A moment hierarchy for spins 1 on a polyhedron of 6 triangles, 6 quadrilaterals and 6 pentagons

All 20 sites have spin s = 1. H = Σ J Sᵢ·Sⱼ over 36 bonds:
J = 1 on the path 1–2–…–20, 1–6, 1–14, 2–6, 3–10, 3–13, 4–6, 5–9, 6–8, 7–14, 9–15, 10–20, 11–18, 12–18, 13–17, 15–19, 16–18, 18–20
It has 3.5×10⁹ states and 12 site symmetries. Enclose its ground-state energy E₀.

Bounds are rounded outwards (lower ones down, upper ones up). Gaps and percentages come from the printed bounds.

Luttinger–Tisza. As a matrix, J + diag(μ) ⪰ 0 for μ = 1.62 on {1,2,4,5,7,8,11,12,16,17,19,20}, 3.65 on {3,9,10,13,14,15} and 4.31 on {6,18}. Then H + ½Σ μSᵢ² is a sum of squares, and E₀ ≥ −½Σ μ s(s+1) = −½(12×1.62×2 + 6×3.65×2 + 2×4.31×2) ≥ −49.960. With s² instead, unentangled states have ⟨H⟩ ≥ −24.980.

Or split H into solvable pieces and their symmetry images, and add up the minima. S(A) sums the spins on the sites A:
  0.5 S₃·S(2,4,10) ≥ −0.5×1×(3 + 1) = −2 [12 images]
  0.5 S(1,2,6)² ≥ 0; likewise S(4,5,6)², S(6,7,8)², S(11,12,18)², S(16,17,18)² and S(18,19,20)²
Pairs in several pieces get their full J: 2×0.5 = 1 on 1–14, 3–10 (and pairs equivalent by symmetry). Subtract the squares' s(s+1) terms, 9×2 = 18. So E₀ ≥ −12×2 − 18 = −42. Luttinger–Tisza's optimum would make 0.5 S₃·S(2,4,10) ≈ −2.76, below its minimum.

Singlets on 1–2, 3–4, 5–9, 6–8, 7–14, 10–20, 11–18, 12–13, 15–19, 16–17 give E₀ ≤ −10×2 = −20.

Matrix-product states of spin 0 keeping 10, 30, 100 and 300 multiplets (11 s) certify E₀ ≤ −30.714, −31.617, −31.886 and −31.898. From below, minimize ⟨H⟩ over moments that obey ⟨O†O⟩ ≥ 0 for O in a growing span of operators, and two commutator conditions that any ground state meets. Quadratics are Sᵢ·Sⱼ, Sᵢ×Sⱼ and the symmetric traceless tensors SᵢᵃSⱼᵇ (also with i = j). Gaps are relative to the best trial energy, −31.898:
  the identity and the 20 spins, which is Luttinger–Tisza with the best μ (23 moments, <0.1 s): E₀ ≥ −49.806, gap 56%
  + quadratics on the 36 bonds (266 moments, 0.2 s): E₀ ≥ −34.605, gap 8.5%
  + quadratics on 108 pairs within distance 2 (1185 moments, 2 s): E₀ ≥ −33.849, gap 6.1%
  + quadratics on all 190 pairs (1632 moments, 10 s): E₀ ≥ −33.589, gap 5.3%
  + ⟨[H, Sᵢ·Sⱼ×Sₖ]⟩ = 0 (1632 moments, 6 s): E₀ ≥ −33.544, gap 5.2%
  + ⟨[O†, [H, O]]⟩ ≥ 0 (1632 moments, 17 s): E₀ ≥ −33.404, gap 4.7%
So −1.6702 ≤ E₀/20 ≤ −1.5949. Entanglement gains at least −24.98 + 31.898 = 6.918, and the enclosure's width, 1.506, is 22% of that.

The quadratics gain 16.217 in reaching −33.589. That bound falls to −35.052 (9% of the gain lost) without Sᵢ·Sⱼ, falls to −40.894 (45% of the gain lost) without Sᵢ×Sⱼ and falls to −33.631 (under 1% of the gain lost) without the tensors.

Uncertified mean ⟨Sᵢ·Sⱼ⟩ in the last relaxation (trial state in brackets), for 85 of the 190 pairs:
  distance 1: −0.777 (−0.663) on 6 pairs like 1–2, −0.706 (−0.689) on 12 pairs like 1–6, −1.258 (−1.201) on 12 pairs like 1–14, −0.861 (−0.872) on 6 pairs like 3–10
  distance 2: 0.094 (0.007) on 12 pairs like 1–3, −0.015 (−0.020) on 12 pairs like 1–4, 0.441 (0.367) on 6 pairs like 1–5
  distance 3: −0.301 (−0.312) on 12 pairs like 1–9
  distance 4: 0.137 (0.074) on 6 pairs like 1–11
  distance 5: −0.651 (−0.670) on 6–18
The pieces' gap of 32% arises as the trial state's unrounded correlations give 0.5 S₃·S(2,4,10) ≈ −1.64 against −2 and 0.5 S(1,2,6)² ≈ 0.96 against 0.

With ⟨H⟩ at most the trial energy, quadratics and commutators certify that in any ground state ⟨Sᵢ·Sⱼ⟩, averaged over the 6 pairs like 1–2, is in [−1.392, 0.361], which leaves its sign open. Likewise S(S+1) ≤ 18.1, so the total spin is at most 3.